Order of two Bloch levels at Y in an orthorhombic lattice with space group Pnnn

A particle in the infinite continuum has H = −∇² + V, with

V = −0.8 C₁ + C₂ + C₃
C₁ = sin x sin y
C₂ = sin y sin z
C₃ = cos x cos y cos z

The coordinates are the phases bᵢ·r of the cell's reciprocal basis, so ∇² = ∂x² + 0.75∂y² + 1.25∂z², with energies in units of ħ²b₁²/2m. Reciprocal vectors G = (h, j, l) have integer entries, and |G|² = h² + 0.75j² + 1.25l².

At Bloch vector k = (0, 1/2, 0), sector A is odd under (x, y, z) → (−x, −y, −z) and (x + π, −y, z + π). Sector B is odd under (x + π, −y, z + π) and (−x + π, y, −z + π). Bound their lowest levels, E_A and E_B, and Δ = E_B − E_A.

Bounds are rounded outwards (lower ones down, upper ones up). Percentages, and bounds on Δ for this V, come from the printed numbers.

Term by term V ≥ −(0.8×1 + 1×1 + 1×1) = −2.8, and subdividing the cell proves V ≥ v = −1.81.

Sector A has symmetrized waves of kinetic energy 0.1875, 1.1875, 1.4375, …, of which 16 are needed.

function | kinetic energy t | mean square
f₁ = sin(y/2) | 0.1875 | 1/2
f₂ = sin x cos(y/2) | 1.1875 | 1/4
f₃ = cos(y/2) sin z | 1.4375 | 1/4
f₄ = sin(3y/2) | 1.6875 | 1/2
f₅ = cos(x + z) sin(y/2) | 2.4375 | 1/4
f₆ = cos(x − z) sin(y/2) | 2.4375 | 1/4
f₇ = sin x cos(3y/2) | 2.6875 | 1/4
f₈ = cos(3y/2) sin z | 2.9375 | 1/4
f₉ = cos(x + z) sin(3y/2) | 3.9375 | 1/4
f₁₀ = cos(x − z) sin(3y/2) | 3.9375 | 1/4
f₁₁ = sin(y/2) cos 2z | 5.1875 | 1/4
f₁₂ = sin(x + 2z) cos(y/2) | 6.1875 | 1/4
f₁₃ = sin(x − 2z) cos(y/2) | 6.1875 | 1/4
f₁₄ = sin(3y/2) cos 2z | 6.6875 | 1/4
f₁₅ = sin(x + 2z) cos(3y/2) | 7.6875 | 1/4
f₁₆ = sin(x − 2z) cos(3y/2) | 7.6875 | 1/4

C₁f₁ = (1/2) f₂ − (1/2) f₇
C₂f₁ = (1/2) f₃ − (1/2) f₈
C₃f₁ = −(1/4) f₅ − (1/4) f₆ + (1/4) f₉ + (1/4) f₁₀
Vf₁ = −0.4 f₂ + 0.5 f₃ − 0.25 f₅ − 0.25 f₆ + 0.4 f₇ − 0.5 f₈ + 0.25 f₉ + 0.25 f₁₀
C₁f₃ = −(1/4) f₅ + (1/4) f₆ − (1/4) f₉ + (1/4) f₁₀
C₂f₃ = (1/4) f₁ + (1/4) f₄ − (1/4) f₁₁ − (1/4) f₁₄
C₃f₃ = (1/8) f₁₂ − (1/8) f₁₃ + (1/8) f₁₅ − (1/8) f₁₆
Vf₃ = 0.25 f₁ + 0.25 f₄ + 0.2 f₅ − 0.2 f₆ + 0.2 f₉ − 0.2 f₁₀ − 0.25 f₁₁ + 0.125 f₁₂ − 0.125 f₁₃ − 0.25 f₁₄ + 0.125 f₁₅ − 0.125 f₁₆

So f₁ has energy θ = 0.1875, and squared couplings (after normalization) w₂ = 0.4²/2 = 0.08, w₃ = 0.5²/2 = 0.125, w₅ = 0.25²/2 = 0.03125, w₆ = 0.25²/2 = 0.03125, w₇ = 0.4²/2 = 0.08, w₈ = 0.5²/2 = 0.125, w₉ = 0.25²/2 = 0.03125 and w₁₀ = 0.25²/2 = 0.03125. Orthogonal to f₁ and f₃, H ≥ t + v ≥ 1.1875 − 1.81 = −0.6225. So E = −0.741 is a lower bound if the Schur complement of H − E on f₁ and f₃ is nonnegative. Each other function lowers that by at most the product of its couplings over t + v − E, which leaves 1/2 × [[a, b], [b, c]], with
a = 0.9285 − 0.08/0.1185 − 0.0625/1.3685 − 0.08/1.6185 − 0.125/1.8685 − 0.0625/2.8685 ≥ 0.0696
c = 1.08925 − 0.0625/0.6185 − 0.04/1.3685 − 0.04/2.8685 − 0.03125/4.1185 − 0.015625/5.1185 − 0.03125/5.6185 − 0.015625/6.6185 ≥ 0.9264
b = 0.25
As a > 0 and ac ≥ b², E_A ≥ −0.741. From above, f₁ + u f₃ has energy (0.1875 + 0.5 u + 0.71875 u²)/(1 + 0.5 u²), and u = −0.37 gives E_A ≤ 0.095.

Sector B starts at t = 1.1875, 1.4375, 2.4375, …, of which 20 are needed.

function | t | mean square
g₁ = cos x cos(y/2) | 1.1875 | 1/4
g₂ = cos(y/2) cos z | 1.4375 | 1/4
g₃ = sin(x + z) sin(y/2) | 2.4375 | 1/4
g₄ = sin(x − z) sin(y/2) | 2.4375 | 1/4
g₅ = cos x cos(3y/2) | 2.6875 | 1/4
g₆ = cos(3y/2) cos z | 2.9375 | 1/4
g₇ = sin(x + z) sin(3y/2) | 3.9375 | 1/4
g₈ = sin(x − z) sin(3y/2) | 3.9375 | 1/4
g₉ = sin 2x sin(y/2) | 4.1875 | 1/4
g₁₀ = sin(y/2) sin 2z | 5.1875 | 1/4
g₁₁ = cos(2x + z) cos(y/2) | 5.4375 | 1/4
g₁₂ = cos(2x − z) cos(y/2) | 5.4375 | 1/4
g₁₃ = sin 2x sin(3y/2) | 5.6875 | 1/4
g₁₄ = cos(x + 2z) cos(y/2) | 6.1875 | 1/4
g₁₅ = cos(x − 2z) cos(y/2) | 6.1875 | 1/4
g₁₆ = sin(3y/2) sin 2z | 6.6875 | 1/4
g₁₇ = cos(2x + z) cos(3y/2) | 6.9375 | 1/4
g₁₈ = cos(2x − z) cos(3y/2) | 6.9375 | 1/4
g₁₉ = cos(x + 2z) cos(3y/2) | 7.6875 | 1/4
g₂₀ = cos(x − 2z) cos(3y/2) | 7.6875 | 1/4

C₁g₁ = (1/4) g₉ + (1/4) g₁₃
C₂g₁ = (1/4) g₃ − (1/4) g₄ + (1/4) g₇ − (1/4) g₈
C₃g₁ = (1/4) g₂ + (1/4) g₆ + (1/8) g₁₁ + (1/8) g₁₂ + (1/8) g₁₇ + (1/8) g₁₈
Vg₁ = 0.25 g₂ + 0.25 g₃ − 0.25 g₄ + 0.25 g₆ + 0.25 g₇ − 0.25 g₈ − 0.2 g₉ + 0.125 g₁₁ + 0.125 g₁₂ − 0.2 g₁₃ + 0.125 g₁₇ + 0.125 g₁₈
C₁g₂ = (1/4) g₃ + (1/4) g₄ + (1/4) g₇ + (1/4) g₈
C₂g₂ = (1/4) g₁₀ + (1/4) g₁₆
C₃g₂ = (1/4) g₁ + (1/4) g₅ + (1/8) g₁₄ + (1/8) g₁₅ + (1/8) g₁₉ + (1/8) g₂₀
Vg₂ = 0.25 g₁ − 0.2 g₃ − 0.2 g₄ + 0.25 g₅ − 0.2 g₇ − 0.2 g₈ + 0.25 g₁₀ + 0.125 g₁₄ + 0.125 g₁₅ + 0.25 g₁₆ + 0.125 g₁₉ + 0.125 g₂₀

Here θ = 1.1875, and w₂ = 0.25² = 0.0625, w₃ = 0.25² = 0.0625, w₄ = 0.25² = 0.0625, w₆ = 0.25² = 0.0625, w₇ = 0.25² = 0.0625, w₈ = 0.25² = 0.0625, w₉ = 0.2² = 0.04, w₁₁ = 0.125² = 0.015625, w₁₂ = 0.125² = 0.015625, w₁₃ = 0.2² = 0.04, w₁₇ = 0.125² = 0.015625 and w₁₈ = 0.125² = 0.015625. Keeping g₁ and g₂, with E = 0.37 below 2.4375 − 1.81:
a = 0.8175 − 0.125/0.2575 − 0.0625/0.7575 − 0.125/1.7575 − 0.04/2.0075 − 0.03125/3.2575 − 0.04/3.5075 − 0.03125/4.7575 ≥ 0.13
c = 1.0675 − 0.08/0.2575 − 0.0625/0.5075 − 0.08/1.7575 − 0.0625/3.0075 − 0.03125/4.0075 − 0.0625/4.5075 − 0.03125/5.5075 ≥ 0.54
b = 0.25
As a > 0 and ac ≥ b², E_B ≥ 0.37. From above, g₁ + u g₂ has energy (1.1875 + 0.5 u + 1.4375 u²)/(1 + u²), and u = −0.62 gives E_B ≤ 1.04.

So far 0.275 ≤ Δ ≤ 1.781, which already puts A lower. Now let P project on a sector's n functions of least kinetic energy, listed above or not. Ritz's upper bound ignores the rest. Schur's lower bound keeps the couplings to them, but lowers V to −1.81 among them. Aronszajn's lowers W = V + 1.81 ≥ 0 to WP(PWP)⁻¹PW, and also bounds the second level, which Temple's inequality needs.

sector | n | Ritz (upper) | Schur | Aronszajn | Temple | (upper − best lower)/splitting | time
A | 1 | 0.19 | −0.79 | −0.70 | no bound | 91% | 5 ms
A | 3 | 0.03 | −0.39 | −0.28 | no bound | 32% | 4 ms
A | 7 | −0.04 | −0.18 | −0.17 | −0.30 | 13% | 5 ms
A | 17 | −0.1061 | −0.1115 | −0.1112 | −0.1344 | 0.52% | 5 ms
A | 39 | −0.11003 | −0.11025 | −0.11025 | −0.11191 | 0.023% | 9 ms
A | 88 | −0.11021178 | −0.11021247 | −0.11021246 | −0.11022416 | 7.0×10⁻⁵% | 20 ms
B | 1 | 1.19 | −0.42 | −0.38 | no bound | 161% | 4 ms
B | 4 | 0.96 | 0.68 | 0.74 | no bound | 23% | 4 ms
B | 9 | 0.894 | 0.854 | 0.856 | 0.561 | 3.9% | 5 ms
B | 22 | 0.8706 | 0.8659 | 0.8660 | 0.8142 | 0.47% | 7 ms
B | 49 | 0.86718 | 0.86707 | 0.86707 | 0.86453 | 0.011% | 11 ms
B | 108 | 0.86708744 | 0.86708724 | 0.86708724 | 0.86707872 | 2.0×10⁻⁵% | 30 ms

Hence 0.97729902 ≤ Δ ≤ 0.97729990, and A is lower. Among all the levels at this k (uncertified), E_A is shared by bands 1 and 2 and E_B is shared by bands 3 and 4.

First-order perturbation theory gives Δ = 1. Second order gives 0.1875 − 0.08/1 − 0.125/1.25 − 0.0625/2.25 − 0.08/2.5 − 0.125/2.75 − 0.0625/3.75 ≈ −0.1144 for A, which is provably too low, by about 0.43% of |Δ|. For B it gives 1.1875 − 0.0625/0.25 − 0.125/1.25 − 0.0625/1.75 − 0.125/2.75 − 0.04/3 − 0.03125/4.25 − 0.04/4.5 − 0.03125/5.75 ≈ 0.7213, which is provably too low, by about 15% of |Δ|.

With λV in place of V, the two unrounded second-order sums predict Δ ≈ 1 − 0.1643 λ².

λ | predicted | certified Δ
−1 | 0.836 | [0.977, 0.978]
0.25 | 0.990 | [0.991, 0.992]
0.5 | 0.959 | [0.975, 0.976]
1 | 0.836 | [0.977, 0.978]
2 | 0.343 | [1.17, 1.18]
4 | −1.63 | [1.82, 1.83]